One qubit and three modes with longitudinal and transverse coupling

With Pauli matrices X, Y, Z and untruncated oscillators a, b and c, in units of a's quantum,
H = Z + a†a + b†b + 2c†c + 0.4Z(a + a†) + 0.5X(b + b†) + 0.6Z(c + c†).
Bound the ground energy E from below, by sums of squares and by constraints on the ground state's moments.

Bounds are rounded outwards (lower ones down, upper ones up). Gaps and percentages come from the printed numbers, unless stated otherwise.

H is real and commutes with Z(−1)^(b†b). A Ritz state with up to 8 quanta gives E ≤ −1.40643188, which is S ≈ 0.406 below the uncoupled level at −1.000. Dropping the squares A†A with A = 0.4Z + a, A†A with A = 0.5X + b and 2A†A with A = 0.3Z + c leaves −0.59 + Z, so E ≥ −1.5900, a gap of 0.45 S.

Any other squares A†A may be dropped too, if what remains acts on the qubit alone. Letting A combine a, a†, b, b†, c, c† and qubit operators of the same symmetry gives −1.4323, closing 86% of that gap. Further terms in A, the best pair first, with the runners-up in brackets:
iYb and iYb†: −1.4155, 95% closed (in their place, the pair with Xb would reach about −1.4178 and that with iYa −1.4220).
Zc and Zc†: −1.4117, 97% closed (in their place, the pair with Xb would reach about −1.4119 and that with Za −1.4124).
Za and Za†: −1.4084, 99% closed (in their place, the pair with Xb would reach about −1.4091 and that with Xa −1.4117).
Xb and Xb†: −1.40669, 99.9% closed (in their place, the pair with Xa would reach about −1.40837 and that with iYa −1.40837).

Pruned and rounded, such a certificate is H = R + Σ Qᵢⱼvᵢ†vⱼ, with Q positive semidefinite and given by its lower triangle:
v = (1, Z, a, a†, c, iYb, iYb†),
Q = [0.474; 0.5, 0.895; −0.019, 0.369, 0.995; 0.019, 0.031, 0, 0.005; 0, 0.6, 0, 0, 2; 0.144, 0.33, 0.003, 0.061, 0, 0.949; 0.144, 0.17, 0.061, 0.003, 0, 0, 0.051].
Expanding reproduces H's terms with oscillators, here up to adjoints:
Za: 0.369 + 0.031 = 0.4
Xb: 0.33 + 0.17 = 0.5
Zc: 0.6
a†a: 0.995 + 0.005 = 1
b†b: 0.949 + 0.051 = 1
c†c: 2
a: −0.019 + 0.019 = 0
iYb: 0.144 − 0.144 = 0
iYab: −0.061 + 0.061 = 0
iYb†a: −0.003 + 0.003 = 0
What remains is R = −1.425, so E ≥ −1.425. This short version closes 90% of the first gap.

Allowing every A that is linear in the oscillators is the same as minimizing ⟨H⟩ over moments of degree 2 with all ⟨A†A⟩ ≥ 0, and gives −1.40669. An eigenstate also has ⟨[H, O]⟩ = 0, which that optimum violates. Of the most violated cases, these four gain most, with shares from unrounded bounds:
[H, Zc] = −0.6 − 2Zc − i(Ybc + Yb†c) has the mean 0.0017. Imposed alone, it closes under 1% of what is left.
[H, Za] = −0.4 − Za − i(Yab + Yb†a) has the mean 0.0012. Imposed alone, it closes under 1% of what is left.
[H, iYb] = −0.5Z + 2Xb − iYb + 0.8(Xab + Xa†b) − Zb² − Zb†b + 1.2(Xbc + Xc†b) has the mean 0.0016. Imposed alone, it closes under 1% of what is left.
[H, Xb] = −0.5 − Xb + 2iYb + 0.8i(Yab + Ya†b) + 1.2i(Ybc + Yc†b) has the mean 2.9e-4. Imposed alone, it closes under 1% of what is left.
A ground state has ⟨O†[H, O]⟩ ≥ 0 as well, since O cannot lower its energy. The cases that limit the fourth moments are
O = a²: ⟨0.8Za†²a + 2a†²a²⟩ ≤ 0.
O = ab: ⟨0.5Xa†b†a + 0.4Za†b†b + 2a†b†ab⟩ ≤ 0.
O = ac: ⟨0.6Za†c†a + 0.4Za†c†c + 3a†c†ac⟩ ≤ 0.
O = b²: ⟨Xb†²b + 2b†²b²⟩ ≤ 0.
O = bc: ⟨0.6Zb†c†b + 0.5Xb†c†c + 3b†c†bc⟩ ≤ 0.
O = c²: ⟨1.2Zc†²c + 4c†²c²⟩ ≤ 0.

In the table O runs over the products whose commutator fits the degree, and ⟨Oᵢ†[H, Oⱼ]⟩ is a positive matrix.
constraints | moments | lower bound | gap/S | time
degree 2: squares | 31 | −1.40669 | 6.4e-4 | 10 ms
and [H, O] | 31 | −1.40664 | 5.1e-4 | 10 ms
and O†[H, O] | 31 | −1.40664 | 5.1e-4 | 20 ms
degree 4: squares alone | 219 | −1.40669 | 6.4e-4 | 80 ms
and O†[H, O] for O = a², ab, ac, b², bc, c² | 219 | −1.4064393 | 1.8e-5 | 70 ms
and [H, O] | 219 | −1.4064347 | 6.9e-6 | 0.1 s
and O†[H, O] | 219 | −1.40643189* | 2.5e-8 | 0.2 s
*Proved, but the solver was too inaccurate to tell whether these constraints give more.
Squares of degree 4 alone gain nothing, as their quartic terms cannot cancel. The solver's residuals are bounded with the ground state's ‖aᵏψ‖ ≤ 0.4ᵏ, ‖bᵏψ‖ ≤ 0.5ᵏ and ‖cᵏψ‖ ≤ 0.3ᵏ, which follow from taking those powers for O. Maximizing ⟨H⟩ under the last row's constraints gives E ≤ −1.4064318 with no trial state.

With ⟨H⟩ held below the Ritz bound, the sixth row encloses these moments of the equal mixture of ground states:
moment | first row's optimum (uncertified) | proved
⟨Z⟩ | −0.962 | [−0.9623, −0.9622]
⟨Za⟩ | −0.377 | [−0.3771, −0.3770]
⟨Xb⟩ | −0.141 | [−0.1406, −0.1405]
⟨Zc⟩ | −0.286 | [−0.2859, −0.2858]
⟨a²⟩ | 0.151 | [0.1508, 0.1509]
⟨a†a⟩ | 0.149 | [0.1488, 0.1489]
⟨b†b⟩ | 0.024 | [0.0237, 0.0238]
⟨c†c⟩ | 0.084 | [0.0842, 0.0843]